The scattering length of the finite-range potential r² in the s wave, bounded by its Born series

In the continuum in three dimensions, H = −∇² + g v(r) (ħ = 1, mass ½), with v(r) = r² for r < 1 and v = 0 beyond. At zero energy and ℓ = 0 the radial function R approaches 1 − a/r. How tightly do N Born terms confine a at g = −3.5 and g = 120, and what changes with ℓ = 1?

Bounds are rounded outwards (lower ones down, upper ones up), as is the limit on the eigenvalues x, but coefficients in formulas go to the nearest. Percentages, except shares of μ, come from the printed numbers.

Expand R = Σ(−g)ⁿfₙ from the free solution f₀ = 1. Later orders are bounded and solve −fₙ₊₁″ − 2fₙ₊₁′/r = v fₙ with fₙ₊₁′(1) = −fₙ₊₁(1). Then a = m₀g − m₁g² + m₂g³ − …, with mₙ = fₙ₊₁(1).

v f₀ = r²
f₁ = 1/4 − r⁴/20
m₀ = 1/5 = 0.2
v f₁ = r²/4 − r⁶/20
f₂ = 9/160 − r⁴/80 + r⁸/1440
m₁ = 2/45 ≈ 0.04444444
v f₂ = 9r²/160 − r⁶/80 + r¹⁰/1440
f₃ = 217/17280 − 9r⁴/3200 + r⁸/5760 − r¹²/224640
m₂ = 29/2925 ≈ 0.009914530
v f₃ = 217r²/17280 − 9r⁶/3200 + r¹⁰/5760 − r¹⁴/224640
f₄ = 50357/17971200 − 217r⁴/345600 + r⁸/25600 − r¹²/898560 + r¹⁶/61102080
m₃ = 22/9945 ≈ 0.002212167
m₄ = 23194/46990125, m₅ = 25876/234950625, m₆ ≈ 0.00002457378

These are moments of a positive measure μ on the eigenvalues x of the Birman–Schwinger kernel K = √v (−∇²)⁻¹ √v, and a = ∫ g dμ/(1 + gx). Here Tr K = 1/4 = 0.25, which exceeds each x, so 0 < x < 1/4. For g > −4, Jensen's inequality for dμ shows that (g/5)/(1 + 2g/9) is below a for repulsion and above it for attraction. For x dμ it gives a ≤ g/5 − (2g²/45)/(1 + 29g/130). For (1 − 4x)dμ, whose mean is (m₁ − 4m₂)/(m₀ − 4m₁) = 14/65, it gives a ≥ (13g/81)/(1 + 14g/65) + (16g/405)/(1 + g/4). With m₀m₂ − m₁² = 1/131625, m₀m₃ − m₁m₂ = 4/2237625 and m₁m₃ − m₂² = 1/48481875, the two-point Gauss rule sharpens the first formula to (g/5 + 2g²/765)/(1 + 4g/17 + 3g²/1105). Decimals are shown rounded, while these formulas, the Born sums and the bounds use unrounded ones. The tables use such rules for N moments, fixing nodes at the ends of the range as needed (Radau, Lobatto), and gaps are relative to a as found by direct integration.

At g = −3.5 the sector has no bound state, since 3.5 < 4:
N | Born sum | lower | upper | gap
1 | −0.7000 | −5.60 | −0.70 | 154%
2 | −1.244 | −5.06 | −3.150 | 60%
3 | −1.670 | −3.39 | −3.1834 | 6.5%
4 | −2.001 | −3.195 | −3.1849454 | 0.32%
5 | −2.261 | −3.184992 | −3.184951234 | 0.0013%
Direct integration (uncertified) gives −3.184951310, so the four-term sum misses by 37% and the Gauss rule by 0.00019%.

At g = 120 the series diverges, its radius being below m₀/m₁ ≈ 4.500:
N | Born sum | lower | upper | gap
1 | 24.00 | 0.774 | 24.0 | 2570%
2 | −616.0 | 0.867 | 3.36 | 276%
3 | 16520 | 0.870 | 0.953 | 9.2%
4 | −442200 | 0.9021 | 0.949 | 5.2%
5 | 1.184×10⁷ | 0.9022 | 0.90464 | 0.27%
6 | −3.170×10⁸ | 0.903913 | 0.90461 | 0.077%
7 | 8.488×10⁹ | 0.903914 | 0.9039543 | 0.0045%
Direct integration (uncertified) gives 0.9039479, so the upper bound has 96% of the slack at N = 4. The hard sphere's a ≤ 1 beats the upper bound up to N = 2.

With ℓ = 1, R approaches r − a/r², R/r = Σ(−g)ⁿfₙ, f₀ = 1 and −fₙ₊₁″ − 4fₙ₊₁′/r = v fₙ with fₙ₊₁′(1) = −3fₙ₊₁(1):
v f₀ = r²
f₁ = 1/12 − r⁴/28
m₀ = 1/21 ≈ 0.04761905
v f₁ = r²/12 − r⁶/28
f₂ = 11/2016 − r⁴/336 + r⁸/2464
m₁ = 2/693 ≈ 0.002886003
v f₂ = 11r²/2016 − r⁶/336 + r¹⁰/2464
f₃ = 13/38016 − 11r⁴/56448 + r⁸/29568 − r¹²/443520
m₂ = 13/72765 ≈ 0.0001786573
v f₃ = 13r²/38016 − 11r⁶/56448 + r¹⁰/29568 − r¹⁴/443520
f₄ = 9509/447068160 − 13r⁴/1064448 + r⁸/451584 − r¹²/5322240 + r¹⁶/134830080
m₃ = 46/4147605 ≈ 0.00001109074
Now Tr K = 1/12 ≈ 0.083333, so 0 < x < 1/12. For g > −12, (5g/121)/(1 + 2g/35) + (16g/2541)/(1 + g/12) ≤ a ≤ g/21 − (2g²/693)/(1 + 13g/210). At g = −3.5 that is −0.211899 ≤ a ≤ −0.2117988, around the integrated −0.211806676, a gap of 0.047% instead of 6.5%. The Gauss rule (g/21 + 2g²/4389)/(1 + 4g/57 + g²/1995) gives a ≤ −0.211806647. Numerically, the largest x is 1/16.10 instead of 1/4.482, and its share of μ 97% instead of 99.6%.